Dicke model of 4 qubits with a direct dipole coupling

N = 4 qubits with Pauli matrices X, Y, Z couple to an untruncated mode through q = a + a† and y = ΣXᵢ/√N. In units of a's quantum,
H = a†a + 0.125ΣZᵢ + 0.6qy − 0.1y².
Enclose the ground energy E over all spin sectors, and ⟨q²⟩.

Bounds are rounded outwards (lower ones down, upper ones up), and product states' energies are rounded up. Gaps come from the printed numbers.

With |A|² = A†A, a†a = |a − a†|²/4 + q²/4 − 1/2, so the commuting coordinates x = (q, y) have the potential xᵀKx/4, with K = [1, 1.2; 1.2, −0.4]. The qubits' splitting is Δ = 0.25. If their total spin were an oscillator (Holstein–Primakoff), the squared frequencies would be the eigenvalues of diag(1, 0.25)(K + diag(0, 0.25)), so z² − 0.9625z − 0.3975 = 0 and z ≈ −0.312, 1.27. A negative root means that ⟨X⟩ = 0 is unstable at large N, so there is no estimate. A product state with ⟨X⟩ = 0.99, and each mode in its best Gaussian state, gives E ≤ −1.87590. Ritz's method on 405 permutation-symmetric states about ⟨X⟩ = 0 gives E ≤ −1.87948, a gain of C ≈ 0.00358.

From below, subtract |A|²/4 for one operator A on each mode and each qubit, as if the ground state were a Gaussian in x.
For a: A = (a − a†) + 0.997q + 1.196y. Its commutator leaves (0.997 − 1)/2 = −0.0015.
For a qubit: A = −icY + 1.357(X − y/√4) + (0.066q + 0.093y)/√4. Its own X has the weight 1.357 + (0.093 − 1.357)/4 = 1.041, so c = 0.25/1.041 ≈ 0.24015 makes the commutator supply 0.125Z. In the sum over the group, Σ(X − y/√N)² = N − y² and its cross terms cancel, so the group costs 4(c² + 1.357²)/4 ≤ 1.89913.
Let W's rows be the linear forms in x that end each A. What is left of K is
K + diag(0, 1.357²) − WᵀW = [0.001635, 0.00145; 0.00145, 0.002384].
That is positive semidefinite, with the nonzero pivots 0.0016, 0.0011, so E ≥ −0.0015 − 1.89913 = −1.90063.

With more digits, and with parts of W left out:
restriction | lower bound | gap/C | time
no x in the mode's A (adiabatic) | −2.377 | 139 | 20 ms
W diagonal | −2.357 | 133 | 20 ms
no q in the qubits' A | −1.901 | 6.0 | 20 ms
no y in the mode's A | −2.333 | 127 | 20 ms
no restriction | −1.89900 | 5.5 | 20 ms

Re-optimized squares give H + 0.05q² ≥ −1.62004 and H − 0.05q² ≥ −2.3022. Subtracting E ≤ −1.87948 and dividing shows 5.1888 ≤ ⟨q²⟩ ≤ 8.4544 in the ground state, where a's vacuum has 1.

With one thing changed, and C taken afresh in each row:
change | product state's ⟨X⟩ | its energy | oscillator estimate | E | gap/C
mode–qubit couplings × 0.25 | 0.768 | −0.6502 | unstable | [−0.6993, −0.6917] | 0.18
× 0.5 | 0.925 | −0.854 | unstable | [−0.900, −0.878] | 0.92
× 0.75 | 0.974 | −1.2663 | unstable | [−1.2989, −1.2748] | 2.8
× 1.5 | 0.998 | −3.6574 | unstable | [−3.6702, −3.6586] | 9.7
× 2 | 0.999 | −6.17024 | unstable | [−6.17791, −6.17069] | 16
each N × 4 | 0.99 | −7.4976 | unstable | [−7.5143, −7.5002] | 5.4
each N × 20 | 0.991 | −37.4809 | unstable | [−37.4965, −37.4835] | 5.0